Heisenberg network of five spins with a staggered mode

With Pauli matrices X, Y, Z, and no cut-off on the quanta, whose energy is the unit,
H = h + a†a + gV(a + a†), g = 0.4,
h = X₁ + X₂ + X₃ + X₄ + X₅ + X₁X₂ + Y₁Y₂ + Z₁Z₂ + X₁X₅ + Y₁Y₅ + Z₁Z₅ + X₂X₃ + Y₂Y₃ + Z₂Z₃ + X₂X₄ + Y₂Y₄ + Z₂Z₄ + X₂X₅ + Y₂Y₅ + Z₂Z₅ + X₃X₄ + Y₃Y₄ + Z₃Z₄ + X₃X₅ + Y₃Y₅ + Z₃Z₅ + X₄X₅ + Y₄Y₅ + Z₄Z₅,
V = Z₁ − Z₂ + Z₃ + Z₄ − Z₅.
Enclose the lowest energy E.

Bounds, which may include a small safety margin, are rounded outwards (lower ones down, upper ones up). Gaps come from the printed numbers.

h has the lowest level −9.000. With |A|² = A†A, dropping |a + gV|² leaves h − 0.16V² ≥ −11.588, where
V² = 5 − 2(Z₁Z₂ − Z₁Z₃ − Z₁Z₄ + Z₁Z₅ + Z₂Z₃ + Z₂Z₄ − Z₂Z₅ − Z₃Z₄ + Z₃Z₅ + Z₄Z₅).
The bound ignores the commutators
C = [h, V] = −2i(Y₁ − Y₂ + Y₃ + Y₄ − Y₅) + 4i(X₁Y₂ − Y₁X₂ + X₁Y₅ − Y₁X₅ − X₂Y₃ + Y₂X₃ − X₂Y₄ + Y₂X₄ + X₃Y₅ − Y₃X₅ + X₄Y₅ − Y₄X₅),
D = [V, C] = −4(X₁ + X₂ + X₃ + X₄ + X₅) − 16(X₁X₂ + Y₁Y₂ + X₁X₅ + Y₁Y₅ + X₂X₃ + Y₂Y₃ + X₂X₄ + Y₂Y₄ + X₃X₅ + Y₃Y₅ + X₄X₅ + Y₄Y₅),
C†C = 212 + 32(X₁ + X₃ + X₄) + 48(X₂ + X₅) − 8(Y₁Y₂ + Y₁Y₅ + Y₂Y₃ + Y₂Y₄ + Y₃Y₅ + Y₄Y₅) − 32(Z₁Z₂ + Z₁Z₅ + Z₂Z₃ + Z₂Z₄ + Z₃Z₅ + Z₄Z₅) + 64(X₁X₃ + X₁X₄ + X₃X₄) + 72(Y₁Y₃ + Y₁Y₄ + Y₃Y₄) + 96X₂X₅ + 104Y₂Y₅ − 16(X₁Y₂Y₃ + Y₁Y₂X₃ + X₁Y₂Y₄ + Y₁Y₂X₄ + Y₁X₂Y₅ + Y₁Y₂X₅ + X₁Y₃Y₅ + Y₁X₃Y₅ + X₁Y₄Y₅ + Y₁X₄Y₅ + Y₂X₃Y₄ + Y₂Y₃X₄ + X₂Y₃Y₅ + Y₂Y₃X₅ + X₂Y₄Y₅ + Y₂Y₄X₅ + X₃Y₄Y₅ + Y₃X₄Y₅) + 32(Y₁X₂Y₃ + Y₁X₂Y₄ + X₁Y₂Y₅ + Y₁Y₃X₅ + Y₁Y₄X₅ + X₂Y₃Y₄ + Y₂X₃Y₅ + Y₂X₄Y₅ + Y₃Y₄X₅) − 32(X₁X₂Y₃Y₅ + X₁Y₂Y₃X₅ + Y₁X₂X₃Y₅ + Y₁Y₂X₃X₅ + X₁X₂Y₄Y₅ + X₁Y₂Y₄X₅ + Y₁X₂X₄Y₅ + Y₁Y₂X₄X₅ + X₂X₃Y₄Y₅ + X₂Y₃X₄Y₅ + Y₂X₃Y₄X₅ + Y₂Y₃X₄X₅) + 64(X₁Y₂X₃Y₅ + Y₁X₂Y₃X₅ + X₁Y₂X₄Y₅ + Y₁X₂Y₄X₅ + X₂Y₃Y₄X₅ + Y₂X₃X₄Y₅).

Eigenstates have ⟨[H, Va]⟩ = ⟨(C − V)a − gV²⟩ = 0. Adding cg times this and its adjoint turns the square into |a + g(1 − c)V − gcC|², and leaves h − g²[(1 + c²)V² − c(1 − c)D + c²C†C]. Its lowest level, a lower bound on E for any c, is at least −11.197 at c = 0.03, −10.995 at 0.05, −10.698 at 0.1, −11.270 at 0.15 and −13.215 at 0.2 (near the best of eleven values tried, 10 ms in all). For c = 0.1 the operator is
h − 0.1616V² + 0.0144D − 0.0016C†C.

The adiabatic bound works with the coordinate q = (a + a†)/2 instead. The zero-point energy of an oscillator of frequency κ gives a†a ≥ (1 − κ²)q² − (1 − κ)/2, and what is left can be minimized at each q. The lowest level of h + 0.8qV is concave in q, so it lies above its chords, and its slope is at most 4 in size. At q = 0, ±0.4, …, ±2.4 it is at least −9.001, −9.426, −10.385, −11.569, −12.867, −14.233, −15.644. With κ = 0.1 the worst piece is −7.403 − 3.415q + 0.99q² − 0.45, at q ≈ 1.725, so E ≥ −10.799. A finer and wider grid gives −10.793 at κ = 0.1, and a coherent state at q = 1.7 gives E ≤ −10.313.

Ritz gives −9.498 with 1 quantum, −9.770 with 2, −10.141 with 4, −10.361 with 8 and −10.3747319 with 16. From below, E ≥ x if every 32×32 pivot Fₙ = h + n − x − (n + 1)g²VFₙ₊₁⁻¹V is positive, where a completed square shows Fₙ ≥ n/2 for large n. With that and Ritz at 32 quanta, E is in [−10.3747324, −10.3747323] (80 ms). Relative to the shift from h's level (≈ 1.37) the gaps are 89% (square), 24% (commutator) and 31% (adiabatic).

uncertified means | h | V² | D | C†C
lowest level at c = 0 | −8.72 | 17.89 | 92.51 | 205.78
at c = 0.1 | −8.31 | 19.77 | 79.49 | 210.48
Ritz state, with ⟨a†a⟩ ≈ 2.6 | −7.57 | 20.38 | 67.55 | 353.29

As g varies, with the lower bounds on the left:
g | square | commutator (c) | adiabatic (κ) | E | coherent state
0.1 | −9.145 | −9.068 (0.15) | −9.051 (0.9) | [−9.036, −9.035] | −8.999
0.2 | −9.593 | −9.290 (0.15) | −9.221 (0.6) | [−9.158, −9.157] | −8.999
0.3 | −10.386 | −9.752 (0.15) | −9.693 (0.2) | [−9.468, −9.467] | −9.248
0.4 | −11.588 | −10.698 (0.1) | −10.793 (0.1) | [−10.375, −10.374] | −10.313
0.6 | −15.498 | −14.662 (0.05) | −14.953 (0.05) | [−14.476, −14.475] | −14.455
0.8 | −21.686 | −21.086 (0.03) | −21.476 (0) | [−20.984, −20.983] | −20.966